H⁻ in a trap, lowest ³Pᵉ state: from a local energy fitted at a few configurations to a proof

Electrons 1 and 2 move around a fixed nucleus of charge 1. Their distances from it are a and b, and from each other u, and ∇ acts on the coordinates of both. A harmonic trap of frequency 0.025 pulls both towards the nucleus. E is the lowest level with orbital angular momentum 1 and even parity. In atomic units
  H = −∇²/2 + V, with V = −1/a − 1/b + 1/u + a²/3200 + b²/3200.
A large variational calculation gives E ≈ −0.087705 (computed). The task is to prove a lower bound without a basis set.

The configurations are |a − b| ≤ u ≤ a + b. The cosines of the triangle's angles at 1, 2 and the nucleus are c₁ = (a² + u² − b²)/(2au), c₂ = (b² + u² − a²)/(2bu) and c = (a² + b² − u²)/(2ab). The Cartesian coordinates x₁, y₁, x₂, y₂ are measured from the nucleus. The lowest state with angular momentum 0 about the z axis is unique and has no nodes beyond those that its symmetry forces, so it is χ times a function of a, b and u that is symmetric in a and b, where χ = x₁y₂ − y₁x₂. As ∇²χ = 0, ∇²(χf) = χΔf, where Δf = ∇²f + 2∇χ·∇f/χ. Then
  |∇a|² = 1, |∇b|² = 1, |∇u|² = 2, ∇a·∇b = 0, ∇a·∇u = c₁, ∇b·∇u = c₂, Δa = 4/a, Δb = 4/b, Δu = 8/u.

The local energy of φ = χ exp(−S) is
  W = Hφ/φ = V + ΔS/2 − |∇S|²/2.
For any state ψ of this form, integration by parts gives ⟨ψ|H − W|ψ⟩ = ∫|∇ψ − ψ∇φ/φ|²/2 ≥ 0, so E ≥ inf W (Barta's inequality). Here S must be finite inside the region. It may have cusps, but no kink across a surface, which would add a delta function to W. It is easy to choose the coefficients that maximize the lowest W on a sample of configurations, but that proves nothing, since the optimum tends to push W down wherever it is not sampled. So minimize W numerically to find a counterexample, a simple configuration where W is lower, add it to the sample, and optimize again. The coefficients are rounded one at a time, optimizing the rest again. Rounding can lower W a little. The final bound is a round number just below inf W, and its gap to E comes from the printed numbers. Where W can diverge, the constraint is that its leading coefficient is not negative. Limits are for ε → 0⁺.

Take S = α(a + b) + βu + γ(a² + b²) + δab/(a + b) + ηab, for which
  ∂S/∂a = α + 2γa + ηb + δb/(a + b) − δab/(a + b)²,
  ∂S/∂b = α + ηa + 2γb + δa/(a + b) − δab/(a + b)²,
  ∂S/∂u = β,
  ΔS = 4α/a + 4α/b + 8β/u + 20γ + 4ηa/b + 4ηb/a + 4δa/(b(a + b)) + 4δb/(a(a + b)) − 6δa/(a + b)² − 6δb/(a + b)² + 4δab/(a + b)³.
The last two terms of S were picked by scanning about 35 simple ones, with constants sized from the variational wave function. That scan already optimized S over all configurations, and proved E ≥ −0.105 with
  S = 0.384(a + b) − 0.06u + 0.001(a² + b²) + 0.12ab/(a + b) + 0.006ab.
Here the coefficients are found again from a sample, and the known optimum's gap to E sets how finely to round, and when to stop.

Begin with a sample of typical configurations, drawn at random from the variational wave function and moved to the nearest points of a coarse grid:
  a = 4.4, b = 4, u = 6.4 (99° apart as seen from the nucleus): W ≈ −0.31 + 0.9545α + 0.625β + 10γ + 0.1806δ + 4.018η − (α + 0.7607β + 8.4γ + 0.2506δ + 4.2η)² − (0.6492β + 0.01619γ − 0.0009638δ − 0.008096η)² − (0.3997γ − 0.02379δ − 0.1998η)²
  a = 10, b = 4, u = 12 (110° apart as seen from the nucleus): W ≈ −0.23042 + 0.7α + 0.33333β + 10γ + 0.22915δ + 5.8η − (α + 0.7875β + 14γ + 0.29592δ + 7η)² − (0.61631β + 1.582γ − 0.056499δ − 0.79099η)² − (5.7877γ − 0.2067δ − 2.8938η)²
  a = 11, b = 5, u = 12 (89° apart as seen from the nucleus): W ≈ −0.162 + 0.5818α + 0.3333β + 10γ + 0.1712δ + 5.309η − (α + 0.6545β + 16γ + 0.2852δ + 8η)² − (0.756β + 2.02γ − 0.06313δ − 1.01η)² − (5.65γ − 0.1766δ − 2.825η)²
  a = 5, b = 3, u = 6 (94° apart as seen from the nucleus): W ≈ −0.35604 + 1.0667α + 0.66667β + 10γ + 0.25026δ + 4.5333η − (α + 0.71111β + 8γ + 0.26563δ + 4η)² − (0.70308β + 0.4425γ − 0.027656δ − 0.22125η)² − (1.9504γ − 0.1219δ − 0.97522η)²
  a = 5, b = 4, u = 5 (66° apart as seen from the nucleus): W ≈ −0.2372 + 0.9α + 0.8β + 10γ + 0.1771δ + 4.1η − (α + 0.54β + 9γ + 0.2531δ + 4.5η)² − (0.8417β + 0.1663γ − 0.009241δ − 0.08317η)² − (0.9861γ − 0.05478δ − 0.493η)²
  a = 6, b = 4, u = 8 (104° apart as seen from the nucleus): W ≈ −0.2754 + 0.8333α + 0.5β + 10γ + 0.1813δ + 4.333η − (α + 0.7813β + 10γ + 0.26δ + 5η)² − (0.6242β + 0.3004γ − 0.01502δ − 0.1502η)² − (1.977γ − 0.09887δ − 0.9887η)²

Round 1. The best coefficients for the sample are about η = 0.16, δ = −4.4, γ = −0.066, β = −0.095 and α = 1.5, and the lowest W in it is then −0.0606. That is above the computed E, so W must be lower somewhere else.
A counterexample is a = 1/ε + 5, b = 5, u = 1/ε (electron 1 far away, in line on the same side of the nucleus), where
  ε²W → −2γ² − η²/2 + 1/3200.
With these coefficients that is −0.021, so W → −∞. Add it to the sample.

Round 2. The best coefficients for the sample are about η = 0.024, δ = −0.63, γ = −0.0035, β = −0.11 and α = 0.521, and the lowest W in it is then −0.0821. That is above the computed E, so W must be lower somewhere else.
A counterexample is a = ε + ε², b = ε², u = ε (both at the nucleus, in line on the same side of the nucleus), where
  ε²W → 2α + 2δ − 1.
With these coefficients that is −1.2, so W → −∞. Add it to the sample.

Round 3. The best coefficients for the sample are about η = −0.0028, δ = 0.075, γ = 0.003, β = −0.11 and α = 0.425, and the lowest W in it is then −0.0900.
A counterexample is a = 1/ε + ε², b = ε², u = 1/ε (electron 2 at the nucleus, electron 1 far away, in line on the same side of the nucleus), where
  ε³W → 2η.
With these coefficients that is −0.0056, so W → −∞. Add it to the sample.

Round 4. The best coefficients for the sample are about η = 0, δ = 0.13, γ = 0.0044, β = −0.09 and α = 0.37, and the lowest W in it is then −0.0903.
A counterexample is a = 0.5ε, b = 0.5ε, u = ε (both at the nucleus, in line on opposite sides of the nucleus), where
  εW → 8α + 4β + 3δ/2 − 3.
With these coefficients that is −0.21, so W → −∞. Add it to the sample.

Round 5. The best coefficients for the sample are about η = 0, δ = 0.087, γ = 0.0026, β = −0.11 and α = 0.414, and the lowest W in it is then −0.0906.
A counterexample is a = 1.5ε, b = 0.5ε, u = 2ε (both at the nucleus, in line on opposite sides of the nucleus), where
  εW → 16α/3 + 2β + 97δ/48 − 13/6.
With these coefficients that is −0.0029, so W → −∞. Add it to the sample.

Round 6. The best coefficients for the sample are about η = 0, δ = 0.085, γ = 0.0025, β = −0.11 and α = 0.416, and the lowest W in it is then −0.0907.
A counterexample is a = 6.2, b = 0.2, u = 6 (in line on the same side of the nucleus), where
  W ≈ −4.9826 + 10.323α + 0.66667β + 10γ + 9.2383δ + 62.065η − (α + 6.4γ + 0.46973δ + 3.2η)² − (β + 6γ − 0.46875δ − 3η)².
With these coefficients that is −0.192. Add it to the sample.

Round 7. The best coefficients for the sample are about η = 0, δ = 0.1, γ = 0.0025, β = −0.11 and α = 0.413, and the lowest W in it is then −0.0911.
A counterexample is a = 9, b = 1, u = 8 (in line on the same side of the nucleus), where
  W ≈ −0.96049 + 2.2222α + 0.5β + 10γ + 1.5402δ + 18.222η − (α + 10γ + 0.41δ + 5η)² − (β + 8γ − 0.4δ − 4η)².
With these coefficients that is −0.1650. Add it to the sample.

Round 8. The best coefficients for the sample are about η = 0, δ = 0.19, γ = 0.0027, β = −0.1 and α = 0.39, and the lowest W in it is then −0.0941.
A counterexample is a = 12, b = 3, u = 9 (in line on the same side of the nucleus), where
  W ≈ −0.25774 + 0.83333α + 0.44444β + 10γ + 0.388δ + 8.5η − (α + 15γ + 0.34δ + 7.5η)² − (β + 9γ − 0.3δ − 4.5η)².
With these coefficients that is −0.1392. Add it to the sample.

Round 9. The best coefficients for the sample are about η = 0.0062, δ = 0.12, γ = 0.00065, β = −0.051 and α = 0.38, and the lowest W in it is then −0.0978.
A counterexample is a = 1.00035ε, b = 0.00035ε, u = 1.0007ε (both at the nucleus, in line on opposite sides of the nucleus), where
  εW tends to about 5716α + 3.997β + 5709δ − 2857.
With these coefficients that is −0.044, so W → −∞. Add it to the sample.

Round 10. The best coefficients for the sample are about η = 0.0062, δ = 0.12, γ = 0.00065, β = −0.051 and α = 0.381, and the lowest W in it is then −0.0980.
A counterexample is a = 1.125ε, b = 0.125ε, u = 1.25ε (both at the nucleus, in line on opposite sides of the nucleus), where
  εW → 160α/9 + 3.2β + 13862δ/1125 − 364/45.
With these coefficients that is −0.00014, so W → −∞. Add it to the sample.

Round 11. The best coefficients for the sample are about η = 0.0061, δ = 0.12, γ = 0.00062, β = −0.051 and α = 0.382, and the lowest W in it is then −0.0980.
A counterexample is a = 5, b = 5, u = 10 (in line on opposite sides of the nucleus), where
  W ≈ −0.2844 + 0.8α + 0.4β + 10γ + 0.15δ + 4η − (α + β + 10γ + 0.25δ + 5η)².
With these coefficients that is −0.1087. Add it to the sample.

Round 12. The best coefficients for the sample are about η = 0.0061, δ = 0.12, γ = 0.0019, β = −0.056 and α = 0.382, and the lowest W in it is then −0.1044.
A counterexample is a = 1.215ε, b = 0.215ε, u = 1.43ε (both at the nucleus, in line on opposite sides of the nucleus), where
  εW tends to about 10.9484α + 2.7972β + 6.23198δ − 4.77491.
With these coefficients that is −0.0014, so W → −∞. Add it to the sample.

Round 13. The best coefficients for the sample are about η = 0.0061, δ = 0.12, γ = 0.002, β = −0.055 and α = 0.382, and the lowest W in it is then −0.1044.
No configuration is much lower now. With S = 0.382(a + b) − 0.055u + 0.002(a² + b²) + 0.12ab/(a + b) + 0.0061ab, the inequality W ≥ −0.107, with its denominators cleared, was verified rigorously for all configurations by Bernstein subdivision. That proves E ≥ −0.107, which leaves a gap of 0.019 to the computed E. This bound is worse than the −0.105 that the scan had already proved. Without rounding, the lowest W in the sample could reach −0.1043 (computed). So no coefficients can give more than about that, and the rest of the gap needs more terms.